Temple and Schur bounds for V₅ as a fan of 3 triangles

Sites 1, 2, 3, 4 are V³⁺ (s = 1); site 5 is V⁴⁺ (s = 1/2). H = Σ J Sᵢ·Sⱼ over 7 bonds (model values, cm⁻¹):
J = 60 on 1–5, 4–5
J = 40 on 2–5, 3–5
J = −10 on 1–2, 2–3, 3–4
Bound E(S), the lowest energy of total spin S, and find the ground state's spin.

Bounds are rounded outwards (lower ones down, upper ones up), and the squared elements w and the terms of Schur's sum are rounded up. Errors and differences come from the printed numbers.

With S(…) summing spins, H is H₀ = −10 S₃·S₄ − 10 S(1,3,4)·S₂ + 40 S(1,2,3,4)·S₅ plus V = 20 S₁·S₅ + 10 S₂·S₄ + 20 S₄·S₅. If S(3,4), S(1,3,4) and S(1,2,3,4) have spins a, b and c, H₀ has Kambe's levels ε = −5 a(a+1) + 5 b(b+1) − 25 c(c+1) + 20 S(S+1) + 15. Piece by piece,
  20 S₅·S(1,4) ≥ −20×(1/2)×(2 + 1) = −30
  10 S₂·S₄ ≥ −10×1×(1 + 1) = −20
So V ≥ −30 − 20 = −50.

By Weyl, a sector's nth level is at least its nth ε − 50; ρ is this bound for n = 2. Its first Kambe state has ⟨H⟩ = η ≥ E, where each bond of V adds J × projection factors × the dot product of the groups it joins. V's squared elements w to other states follow from 6j symbols, and only nonzero ones are listed. Temple gives E ≥ η − Σw/(ρ − η) if η < ρ. The Schur complement gives E ≥ L if L < ρ and Σ w/(ε − 50 − L) ≤ η − L.

S = 7/2, 4 multiplets: (a, b, c) = (2, 3, 4) at ε = −140, (2, 2, 3) at 30, (1, 2, 3) at 50, (2, 3, 3) at 60.
  η = −140 + 20×(1/4)×(−5/2) + 10×(1/3)×3 + 20×(1/4)×(−5/2) = −155, and ρ = −20.
  To (2, 2, 3) at 30: w = (2×20 − 20)²×3/32 = 37.5
  To (1, 2, 3) at 50: w = 20²×9/32 = 112.5
  To (2, 3, 3) at 60: w = (20 + 20)²×3/64 = 75
  Temple: E ≥ −155 − 225/135 ≥ −156.67.
  Schur: L = −156.45 works, as 37.5/136.45 + 112.5/156.45 + 75/166.45 ≤ 0.275 + 0.72 + 0.451 = 1.446 ≤ 1.45.

S = 5/2, 9 multiplets: (a, b, c) = (2, 2, 3) at ε = −110, (1, 2, 3) at −90, (2, 3, 3) at −80, (2, 1, 2) at 20, …
  η = −110 + 20×(1/9)×(−2) + 10×(5/12)×2 + 20×(5/18)×(−2) = −1055/9, between −117.223 and −117.222, and ρ = −140.
  To (1, 2, 3) at −90: w = (3×10 − 2×20)²×1/108 < 0.926
  To (2, 3, 3) at −80: w = (2×20 + 6×10 − 20)²×1/162 < 39.51
  To (2, 1, 2) at 20: w = (2×20 − 20)²×21/160 = 52.5
  To (1, 1, 2) at 40: w = 20²×7/32 = 87.5
  To (2, 2, 2) at 40: w = (2×20 + 5×20)²×7/2592 < 52.94
  To (1, 2, 2) at 60: w = 20²×7/864 < 3.241
  To (2, 3, 2) at 70: w = (2×20 − 20)²×1/3240 < 0.1235
  Temple fails, as η ≥ ρ.
  Schur: L = −140.06 works, as 0.926/0.06 + 39.51/10.06 + 52.5/110.06 + 87.5/130.06 + 52.94/130.06 + 3.241/150.06 + 0.1235/160.06 ≤ 15.434 + 3.928 + 0.478 + 0.673 + 0.408 + 0.022 + 0.001 = 20.944 ≤ 22.837.

S = 3/2, 12 multiplets: (a, b, c) = (2, 1, 2) at ε = −80, (1, 1, 2) at −60, (2, 2, 2) at −60, (0, 1, 2) at −50, …
  η = −80 + 20×(−1/4)×(−3/2) + 10×(3/4) + 20×(3/8)×(−3/2) = −76.25, and ρ = −110.
  To (1, 1, 2) at −60: w = (4×10 − 3×20)²×5/768 < 2.605
  To (2, 2, 2) at −60: w = (2×20 + 4×10 − 20)²×27/1280 < 75.94
  To (1, 2, 2) at −40: w = (4×10 − 20)²×1/1280 = 0.3125
  To (2, 1, 1) at 20: w = (2×20 − 3×20)²×5/256 = 7.8125
  To (1, 0, 1) at 30: w = 20²×25/144 < 69.45
  To (1, 1, 1) at 40: w = 20²×25/768 < 13.03
  To (2, 2, 1) at 40: w = (2×20 − 20)²×3/1280 = 0.9375
  To (1, 2, 1) at 60: w = 20²×1/11520 < 0.03473
  Temple fails, as η ≥ ρ.
  Schur: L = −112.25 works, as 2.605/2.25 + 75.94/2.25 + 0.3125/22.25 + 7.8125/82.25 + 69.45/92.25 + 13.03/102.25 + 0.9375/102.25 + 0.03473/122.25 ≤ 1.158 + 33.752 + 0.015 + 0.095 + 0.753 + 0.128 + 0.01 + 0.001 = 35.912 ≤ 36.

Diagonalization certifies −156.019 ≤ E(7/2) ≤ −156.018. Errors from that upper end, relative to η − E ≈ −155 + 156.018 = 1.018, with Schur and Ritz keeping the lowest Kambe states exactly:
  Weyl: ≥ −190 (3338%)
  Temple: ≥ −156.67 (64%)
  1 state: ≥ −156.45 (42%), ≤ −155 (100%)
  2 states: ≥ −156.33 (31%), ≤ −155.18 (82%)
  3 states: ≥ −156.16 (14%), ≤ −155.66 (35%)
Second-order perturbation theory, −155 − 37.5/170 − 112.5/190 − 75/200 ≈ −156.19, is too low by 17% of η − E.

For other spins Weyl gives E(1/2) ≥ −90 from (2, 1, 1), E(9/2) ≥ −10 from (2, 3, 4). So S = 7/2 is lowest, by between −140.06 + 156.018 = 15.958 and −117.222 + 156.019 = 38.797 cm⁻¹.